Bounds on ground-state correlations in the t–J–V model on the diamond chain with flux π at n = 4/9

Spin-½ electrons move on an infinite one-dimensional lattice with sites A, B and C in each cell, and the operators c are projected so that no site is doubly occupied. Each cell's bonds, with the far end's cell offset in brackets, are A–B, A–C, B–A(1), with t = 1; C–A(1), with t = −1. Coordination numbers are 4 for A, and 2 for B and C.

  H = Σ_bonds [−t T_ij + V n_i n_j + J(S_i·S_j − (1/4) n_i n_j)],

with T_ij = Σ_σ (c†_iσ c_jσ + h.c.), n_i = n_i↑ + n_i↓ and S_i the spin at i. Here V = 3 and J = 1.5. There are n = 4/9 electrons per site, or 4/3 per cell, and e is the ground-state energy per site. What can be proved about ⟨S(A0)·S(B0)⟩ and ⟨n(A0)⟩ and about other local means, in any ground state averaged over the translations and point symmetries of H? Sites are named by position, so B1 is site B of cell 1.

Bounds and proved ranges are rounded outwards (lower ends down, upper ends up). Percentages and ratios come from the printed numbers.

Averaging also over spin rotations changes none of the means bounded here. The state's expectation values (moments) have the given density, and obey four more kinds of constraint. Minimizing and maximizing a mean over all symmetric moments that do so is a semidefinite program, whose dual certifies the range. Symmetries may change signs of c, so within a type a hopping on a bond of opposite t counts with a minus sign.

Positivity: ⟨O†O⟩ ≥ 0 for every O on one bond, and for all linear combinations of the following. Operators are taken from windows: those of radius 0 to 3, counted in bonds, around the sites A0 B0 hold 2, 6, 9 and 12 sites. The largest supplies c_i. That of radius 2 supplies S_i; n_i; c†_i c_j; c_i c_j; ñ_i c_j; S_i c_j; S_i S_j; S_i c_l. Here a pair i, j is a bond; l is two bonds from i; ñ_i = n_i − 2/3. Adjoints and all spin components are included. Positivity is also imposed for all O on the sites A0 B0 C0 A1. These involve 679 moments and give e ≥ −0.4365.

Energy: a ground state lies below every trial state. Uncorrelated sites, filled at random, have energy 56/81. A Fermi sea with one fixed spin direction on each site in a quadrupled cell (a net spin of 0.22 per site, densities that differ by up to 0.68 on equivalent sites) gives e ≤ −0.2690. Matrix-product states of bond dimension 16 and 40 give e ≤ −0.3616 and −0.3618. Large domains of trial states with densities 1/3 and 2/3 give e ≤ −0.3744. So the moments' energy is held below −0.3744.

Stationarity: ⟨[H, O]⟩ = 0 for every number-conserving O. A search among O of low degree gave nine independent equations with no new moments, raising the bound to −0.4348. An example follows. We write S_ij = ½ c†_i σ c_j + h.c. (σ being the Pauli matrices).
O = Σ_σ c†_iσ c_jσ − h.c., with i = B1, j = A1, gives after merging equivalent terms
  −2⟨n(A1)⟩ + 2⟨n(B1)⟩ + ⟨T(B0,B1)⟩ − ⟨T(C0,B1)⟩ − 0.5⟨n(A1) T(B1,C1)⟩ − 2.625⟨n(B1) T(A1,C1)⟩ + 2⟨S(A1)·S(B1,C1)⟩ − 1.5⟨S(B1)·S(A1,C1)⟩ + 2.625⟨n(A1) T(B1,A2)⟩ + 0.5⟨n(B1) T(A1,A2)⟩ + 1.5⟨S(A1)·S(B1,A2)⟩ − 2⟨S(B1)·S(A1,A2)⟩ − 2.625⟨n(B0) T(A1,B1)⟩ − 0.5⟨n(A1) T(B0,B1)⟩ − 1.5⟨S(B0)·S(A1,B1)⟩ + 2⟨S(A1)·S(B0,B1)⟩ − 2.625⟨n(C0) T(A1,B1)⟩ + 0.5⟨n(A1) T(C0,B1)⟩ − 1.5⟨S(C0)·S(A1,B1)⟩ − 2⟨S(A1)·S(C0,B1)⟩ = 0.
Without stationarity, the moments found at the lowest and highest ⟨S(A0)·S(B0)⟩ make it −0.42 and −0.24.

Stability: the state is a ground state of H − μN for some chemical potential μ, so ⟨O†[H − μN, O]⟩ ≥ 0. This is imposed for linear combinations of one-site operators from the window of radius 2. Since μ is unknown, they have to conserve N. For Hermitian O it is the sum rule ⟨[O, [H, O]]⟩ ≥ 0:
  O = n(A0) gives 4⟨T(A0,B0)⟩ ≥ 0;
  O = Sᶻ(A0) gives ⟨T(A0,B0)⟩ − 4⟨S(A0)·S(B0)⟩ ≥ 0.

The table has the proved ranges as constraints are added, and then as some are weakened again.
constraints | ⟨S(A0)·S(B0)⟩ | ⟨n(A0)⟩ | seconds
single bonds and energy | −0.138 to 0.033 | 0.030 to 0.929 | <0.1
positivity and energy | −0.069 to 0.012 | 0.134 to 0.565 | 3
+ stationarity | −0.061 to 0.011 | 0.190 to 0.515 | 3
+ stability | −0.061 to 0.011 | 0.190 to 0.515 | 4
all four, with the mean-field ceiling −0.2690 | −0.087 to 0.021 | 0.115 to 0.626 | 4
no energy ceiling | −0.170 to 0.072 | 0.010 to 0.928 | 3
no energy ceiling and no stability | −0.170 to 0.112 | 0.010 to 0.928 | 3
For ⟨S(A0)·S(B0)⟩, stationarity narrows the range by 11%. With no ceiling it is 3.4 times as wide, and there stability cuts 14% of the range. For ⟨n(A0)⟩, stationarity narrows the range by 25%. With no ceiling it is 2.8 times as wide.

With all constraints, the proved ranges are these, beside uncertified values.
mean | bonds apart | proved range | best trial state | mean field
⟨n(A0)⟩ | 0 | 0.190 to 0.515 | 0.333 | 0.173
⟨n(B0)⟩ | 0 | 0.409 to 0.572 | 0.500 | 0.580
⟨T(A0,B0)⟩ | 1 | 0.313 to 0.474 | 0.393 | 0.341
⟨T(B0,B1)⟩ | 2 | −0.282 to 0.592 | 0.173 | 0.196
⟨S(A0)·S(B0)⟩ | 1 | −0.061 to 0.011 | 0.002 | 0.012
⟨S(A0)·S(A1)⟩ | 2 | −0.200 to 0.087 | 0.043 | 0.007
⟨S(B0)·S(B1)⟩ | 2 | −0.243 to 0.115 | −0.098 | 0.080
⟨S(B0)·S(C0)⟩ | 2 | −0.337 to 0.114 | 0.097 | 0.104
⟨n(A0) n(B0)⟩ | 1 | 0.016 to 0.098 | 0.042 | 0.046
⟨n(A0) n(A1)⟩ | 2 | 0.010 to 0.374 | 0.174 | 0.029
⟨n(B0) n(C0)⟩ | 2 | 0.191 to 0.469 | 0.389 | 0.414
⟨n(B0) n(C1)⟩ | 2 | 0.152 to 0.459 | 0.349 | 0.321

The sign of the spin correlation is left open for ⟨S(A0)·S(B0)⟩, ⟨S(A0)·S(A1)⟩, ⟨S(B0)·S(B1)⟩ and ⟨S(B0)·S(C0)⟩. The ranges exclude the mean-field value of ⟨n(A0)⟩, ⟨n(B0)⟩ and ⟨S(A0)·S(B0)⟩. The energy itself is known to 5.7% of the 1.0658 gained over the uncorrelated sites: −0.4348 ≤ e ≤ −0.3744.